Dicke model of 10 qubits

N = 10 qubits with Pauli matrices X, Y, Z couple to an untruncated mode through q = a + a† and y = ΣXᵢ/√N. In units of a's quantum,
H = a†a + 0.75ΣZᵢ + 0.4qy.
Enclose the ground energy E over all spin sectors, and ⟨q²⟩.

Bounds and percentage ranges are rounded outwards (lower ends down, upper ends up), and product states' energies are rounded up. Gaps and percentage errors come from the printed numbers.

With |A|² = A†A, a†a = |a − a†|²/4 + q²/4 − 1/2, so the commuting coordinates x = (q, y) have the potential xᵀKx/4, with K = [1, 0.8; 0.8, 0]. The qubits' splitting is Δ = 1.5. If their total spin were an oscillator (Holstein–Primakoff), the squared frequencies would be the eigenvalues of diag(1, 1.5)(K + diag(0, 1.5)), so z² − 3.25z + 1.29 = 0 and z ≈ 0.463, 2.79. The unrounded roots estimate E as (Σ√z − 2.5)/2 − 7.5 ≈ −7.57510. A product state with ⟨X⟩ = 0, and each mode in its best Gaussian state, gives E ≤ −7.50000. Ritz's method on 891 permutation-symmetric states about it gives E ≤ −7.57390, a gain of C ≈ 0.0739.

From below, subtract |A|²/4 for one operator A on each mode and each qubit, as if the ground state were a Gaussian in x.
For a: A = (a − a†) + 0.91q + 0.34y. Its commutator leaves (0.91 − 1)/2 = −0.045.
For a qubit: A = −icY + 1.24(X − y/√10) + (0.41q + 1.19y)/√10. Its own X has the weight 1.24 + (1.19 − 1.24)/10 = 1.235, so c = 1.5/1.235 ≈ 1.214575 makes the commutator supply 0.75Z. In the sum over the group, Σ(X − y/√N)² = N − y² and its cross terms cancel, so the group costs 10(c² + 1.24²)/4 ≤ 7.53199.
Let W's rows be the linear forms in x that end each A. What is left of K is
K + diag(0, 1.24²) − WᵀW = [0.0038, 0.0027; 0.0027, 0.0059].
That is positive semidefinite, with the nonzero pivots 0.0038, 0.0040, so E ≥ −0.045 − 7.53199 = −7.57699.

With more digits, and with parts of W left out:
restriction | lower bound | gap/C | time
no x in the mode's A (adiabatic) | −8.001 | 5.8 | 10 ms
W diagonal | −7.998 | 5.7 | 20 ms
no q in the qubits' A | −7.679 | 1.4 | 10 ms
no y in the mode's A | −7.621 | 0.64 | 10 ms
no restriction | −7.57435 | 0.0061 | 20 ms
The oscillator estimate is too low by 1.0% to 1.7% of C.

Re-optimized squares give H + 0.01q² ≥ −7.56193 and H − 0.01q² ≥ −7.58719. Subtracting E ≤ −7.5739 and dividing shows 1.197 ≤ ⟨q²⟩ ≤ 1.329 in the ground state, where a's vacuum has 1.

With one thing changed, and C taken afresh in each row:
change | product state's ⟨X⟩ | its energy | oscillator estimate | E | gap/C
mode–qubit couplings × 0.25 | 0 | −7.5000000 | −7.5040335 | [−7.5040323, −7.5040311] | 3.0e-4
× 0.5 | 0 | −7.500000 | −7.516561 | [−7.516533, −7.516517] | 9.7e-4
× 0.75 | 0 | −7.500000 | −7.539077 | [−7.538902, −7.538807] | 0.0024
× 1.5 | 0 | −7.500 | −7.769 | [−7.737, −7.723] | 0.063
× 2 | 0.81 | −8.597 | unstable | [−8.871, −8.675] | 2.5
each N × 4 | 0 | −30.00000 | −30.07510 | [−30.07491, −30.07478] | 0.0017
each N × 20 | 0 | −150.000000 | −150.075100 | [−150.075065, −150.075036] | 3.9e-4